The minimal polynomial of seven Pauli strings on two qubits

Each site has a spin ½ with Pauli matrices X, Y, Z, and a string is a product of these. Without writing a matrix, find the lowest eigenvalue E₀ of
  (a) H = 3X₁ + 2Z₁ − 2X₁X₂ + Y₁X₂ − 2X₁Z₂ − Z₁Z₂ − 3Y₁Z₂
  (b) H = X₁ − Z₁ − X₁X₂ − 3Y₁X₂ + 2X₁Z₂ + 2Z₁Z₂ − 2Y₁Z₂
  (c) H = X₁ + Z₁ + X₁X₂ − Y₁X₂ − X₁Z₂ − Z₁Z₂ − Y₁Z₂

Bounds are rounded outwards (lower ones down, upper ones up). Percentages come from the rounded numbers as printed, and are rounded up.

(a) In H², only commuting pairs leave cross terms:
  2(3X₁)(−2X₁X₂) = −12X₂
  2(3X₁)(−2X₁Z₂) = −12Z₂
  2(2Z₁)(−Z₁Z₂) = −4Z₂
  2(−2X₁X₂)(−Z₁Z₂) = −4Y₁Y₂
  2(−2X₁X₂)(−3Y₁Z₂) = 12Z₁Y₂
  2(Y₁X₂)(−2X₁Z₂) = 4Z₁Y₂
  2(Y₁X₂)(−Z₁Z₂) = −2X₁Y₂
Multiplying on,
  H² = 32 − 12X₂ − 16Z₂ − 4Y₁Y₂ + 16Z₁Y₂ − 2X₁Y₂
  H³ = 152X₁ + 80Z₁ − 152X₁X₂ + 66Y₁X₂ − 128X₁Z₂ − 74Z₁Z₂ − 128Y₁Z₂ − 22Z₁X₂ + 36Y₁ + 26Y₂
  H⁴ = 1700 − 768X₂ − 1024Z₂ − 256Y₁Y₂ + 1024Z₁Y₂ − 128X₁Y₂

Try H⁴ = a + bH + cH² + dH³. Four of the coefficients require
  X₂: −12c = −768
  Z₁X₂: −22d = 0
  constant: a + 32c = 1700
  X₁: 3b + 152d = 0
The only solution is a = −348, b = 0, c = 64, d = 0, and it fits every string. No lower degree works, so the eigenvalues are exactly the roots of x⁴ − 64x² + 348 = (x² − 58)(x² − 6). The factor x² − 58 first vanishes at −√58 ≈ −7.62 and x² − 6 first vanishes at −√6 ≈ −2.45. The lowest root is −√58 ≈ −7.6158.

Dividing out that root leaves q(x) = x³ − √58 x² − 6x + 6√58, with q(E₀) = −104√58, and the projector on the lowest level is
  q(H)/q(E₀) = (1/4)[1 − (67√58/754)X₁ − (17√58/377)Z₁ + (35√58/377)X₁X₂ − (15√58/377)Y₁X₂ + (√58/13)X₁Z₂ + (17√58/377)Z₁Z₂ + (55√58/754)Y₁Z₂ − (6/13)X₂ − (8/13)Z₂ − (2/13)Y₁Y₂ + (8/13)Z₁Y₂ − (1/13)X₁Y₂ + (11√58/754)Z₁X₂ − (9√58/377)Y₁ − (√58/58)Y₂].
Its trace is 4·(1/4) = 1, the number of ground states, and each coefficient in the bracket is that string's mean over them. As a check, ⟨H⟩ = 3·(−67√58/754) + 2·(−17√58/377) − 2·(35√58/377) − 15√58/377 − 2·(√58/13) − 17√58/377 − 3·(55√58/754) = −√58.

(b) The cross terms are
  2(X₁)(−X₁X₂) = −2X₂
  2(X₁)(2X₁Z₂) = 4Z₂
  2(−Z₁)(2Z₁Z₂) = −4Z₂
  2(−X₁X₂)(2Z₁Z₂) = 4Y₁Y₂
  2(−X₁X₂)(−2Y₁Z₂) = 4Z₁Y₂
  2(−3Y₁X₂)(2X₁Z₂) = 12Z₁Y₂
  2(−3Y₁X₂)(2Z₁Z₂) = −12X₁Y₂
Multiplying on,
  H² = 24 − 2X₂ + 4Y₁Y₂ + 16Z₁Y₂ − 12X₁Y₂
  H³ = 26X₁ − 24Z₁ − 66X₁X₂ − 128Y₁X₂ + 96X₁Z₂ + 88Z₁Z₂ − 64Y₁Z₂ − 14Z₁X₂ + 6Y₁ − 28Y₂
  H⁴ = 996 − 96X₂ + 192Y₁Y₂ + 768Z₁Y₂ − 576X₁Y₂

Try H⁴ = a + bH + cH² + dH³. Four of the coefficients require
  X₂: −2c = −96
  Z₁X₂: −14d = 0
  constant: a + 24c = 996
  X₁: b + 26d = 0
The only solution is a = −156, b = 0, c = 48, d = 0, which fits every string and gives x⁴ − 48x² + 156. The largest x² is 24 + 2√105 ≈ 44.4939, so E₀ = −√(24 + 2√105).

For comparison, take the state (unnormalized, with Z = 1 on ↑):
  −4i|↑↑⟩ + 7|↑↓⟩ + (3 + 6i)|↓↑⟩ + (2 − 2i)|↓↓⟩ on sites 1 and 2, with ⟨X₁⟩ = −10/59, ⟨Z₁⟩ = 6/59, ⟨X₁X₂⟩ = 29/59, ⟨X₁Z₂⟩ = −38/59, ⟨Y₁X₂⟩ = 50/59, ⟨Y₁Z₂⟩ = 26/59, ⟨Z₁Z₂⟩ = −35/59
This gives ⟨H⟩ = −10/59 − 6/59 − 29/59 − 3·(50/59) + 2·(−38/59) + 2·(−35/59) − 2·(26/59) = −393/59 ≤ −6.6610. So −6.6704 ≤ E₀ ≤ −6.6703, and that state misses at most 0.15% of E₀.

(c) The cross terms are
  2(X₁)(X₁X₂) = 2X₂
  2(X₁)(−X₁Z₂) = −2Z₂
  2(Z₁)(−Z₁Z₂) = −2Z₂
  2(X₁X₂)(−Z₁Z₂) = 2Y₁Y₂
  2(X₁X₂)(−Y₁Z₂) = −2Z₁Y₂
  2(−Y₁X₂)(−X₁Z₂) = −2Z₁Y₂
  2(−Y₁X₂)(−Z₁Z₂) = 2X₁Y₂
Multiplying on,
  H² = 7 + 2X₂ − 4Z₂ + 2Y₁Y₂ − 4Z₁Y₂ + 2X₁Y₂
  H³ = 13X₁ + 11Z₁ + 15X₁X₂ − 13Y₁X₂ − 15X₁Z₂ − 15Z₁Z₂ − 11Y₁Z₂ + 2Z₁X₂ + 2Y₁ − 2Y₂
  H⁴ = 93 + 28X₂ − 56Z₂ + 28Y₁Y₂ − 56Z₁Y₂ + 28X₁Y₂

Try H⁴ = a + bH + cH² + dH³. Four of the coefficients require
  X₂: 2c = 28
  Z₁X₂: 2d = 0
  constant: a + 7c = 93
  X₁: b + 13d = 0
The only solution is a = −5, b = 0, c = 14, d = 0, which fits every string and gives x⁴ − 14x² + 5. The largest x² is 7 + 2√11 ≈ 13.6332, so E₀ = −√(7 + 2√11).

For comparison, take the state:
  (2 + 2i)|↑↑⟩ + (3 − i)|↑↓⟩ + (−1 + 2i)|↓↑⟩ − 7|↓↓⟩ on sites 1 and 2, with ⟨X₁⟩ = ⟨X₁X₂⟩ = −19/36, ⟨Z₁⟩ = −1/2, ⟨X₁Z₂⟩ = 23/36, ⟨Y₁X₂⟩ = 19/36, ⟨Y₁Z₂⟩ = 13/36, ⟨Z₁Z₂⟩ = 7/12
This gives ⟨H⟩ = −19/36 − 1/2 − 19/36 − 19/36 − 23/36 − 7/12 − 13/36 = −11/3 ≤ −3.6666. So −3.6924 ≤ E₀ ≤ −3.6923, and that state misses at most 0.70% of E₀.